Ground state of 11 particles with the Coulomb repulsion 1/r on a prolate spheroid

11 identical classical particles lie on the spheroid ρ² + (z/1.5)² = 1 (ρ is the distance from the z axis). Each of the 55 pairs adds v = 1/r, with r the straight-line distance. Enclose the lowest energy E₀ over all configurations.

Bounds are rounded outwards (lower ones down, upper ones up). Gaps come from the printed bounds.

The tangent in r² at r = 2.22 gives v ≥ 0.67567 − 0.0457r² (rounded outwards). All points lie in a ball of squared radius 2.25, so Σ_pairs r² ≤ 272.25, and E₀ ≥ 24.72. A regular 11-gon at ρ = 1 has the distances 0.563, 1.081, 1.511, 1.819, 1.98. Unrounded, they give v = 1.77, 0.925, 0.662, 0.550, 0.505, so E₀ ≤ 48.6.

The best of 600 numerical descents (point group C2v), with its particles grouped by place on the meridian, and with distances and energies from the unrounded positions:
particles | ρ | z | azimuths φ (°) | nearest r | Σv within
2 | 0.442 | 1.346 | 133 313 | 0.884 | 1.1315
2 | 0.917 | 0.599 | 43 223 | 1.262 | 0.5454
2 | 0.977 | 0.319 | 133 313 | 1.158 | 0.5117
4 | 0.861 | −0.762 | 0 85 180 265 | 1.134 | 4.4532
1 | 0 | −1.5 | – | 1.134 | 0
Pairs between rows add 3.1695 (1 with 2), 2.8693 (1 with 3), 3.4611 (1 with 4), 0.6945 (1 with 5), 2.9221 (2 with 3), 4.5179 (2 with 4), 0.8731 (2 with 5), 5.0443 (3 with 4), 0.9686 (3 with 5), 3.5270 (4 with 5). The total, verified and rounded up, gives E₀ ≤ 34.690.

Let K(x, x′) = Σ_m K_m(s, s′) cos m(φ − φ′), s being the place on the meridian. If each K_m is a positive semidefinite form in a few functions of s, then Σ_ij K, with i = j included, is a sum of squares. Subtracting it and sharing the one-body terms among the pairs gives E₀ ≥ 55 min [v − 2K(x, x′) + W(x) + W(x′)] with W = −K(x, x)/10. With functions adapted to the trial configuration above, a semidefinite program picks K at sampled positions, and the minimum is then bounded rigorously on small cells that cover all positions. Its dual, the relaxed optimum, is a pair distribution that no configuration need have. The table gives its (uncertified) particle count and mean z in zones cut midway between the rows above. Gaps are relative to 11a|v′(a)| = 9.73, with a = 1.13 the median nearest distance.
functions for m = 0, 1, … | relaxed optimum | lower bound | gap | seconds
4 2 | 1.94 at 1.41, 2.4 at 0.65, 0.68 at 0.38, 3.9 at −0.4, 2.08 at −1.5 | 32.30 | 25% | 3.7
5 3 2 | 2.29 at 1.33, 1.12 at 0.73, 3.41 at 0.1, 2.6 at −0.84, 1.58 at −1.35 | 34.087 | 6.2% | 4.1
7 5 3 2 1 | 1.81 at 1.31, 2.54 at 0.71, 1.32 at 0.22, 4.29 at −0.68, 1.04 at −1.48 | 34.599 | 0.94% | 6.6
9 7 6 5 3 2 1 | 1.71 at 1.34, 2.71 at 0.71, 1.79 at 0.07, 3.68 at −0.75, 1.11 at −1.42 | 34.642 | 0.49% | 5.9
13 10 9 8 7 6 4 3 1 | 1.76 at 1.33, 2.64 at 0.71, 1.89 at 0.06, 3.65 at −0.77, 1.06 at −1.43 | 34.653 | 0.38% | 6.9

A harmonic costs nothing on a thin ring where its own sum vanishes. On the trial's largest row, the unrounded angles give Σ_ij cos m(φ − φ′) = 0, 0.11, 0, 15.58, 0, 0.94, 0, 14.36 for m = 1 to 8. Of the best kernel's gap of 0.037 (with shares from unrounded values), 45% is the trial's Σ_ij K, led by m = 2 (30%) and m = 0 (11%). Passing from sampled positions to whole cells loses 13%, and the rest is pairs above the minimum.

The number n of particles with |z| < 1.5 cos(π/4) ≈ 1.061 is 8 in the trial and 7.54 in the best kernel's relaxed optimum. Adding up the table's zones by their means would give 8.18, but the cut runs through a zone. Once n is fixed, pairs with two, one or no particles there can have separate minima. For n = 8 a new kernel gives 28 × 0.630117 + 24 × 0.630071 + 3 × 0.630017 ≥ 34.655. One more kernel is made for n = 0 to 7 together and one for n = 9 to 11 together (23 s in all), and each n takes the best bound from any kernel, the earlier ones included:
n | E, at least
0 | 34.660
1 | 34.659
2 to 3 | 34.658
4 | 34.657
5 to 6 | 34.656
7 to 8 | 34.655
9 | 34.657
10 | 34.681
11 | 34.702
Bounds above 34.690 rule out all but n = 0 to 10 for a ground state. In all, 34.655 ≤ E₀ ≤ 34.690, a gap of 0.36% against the tangent's 102%.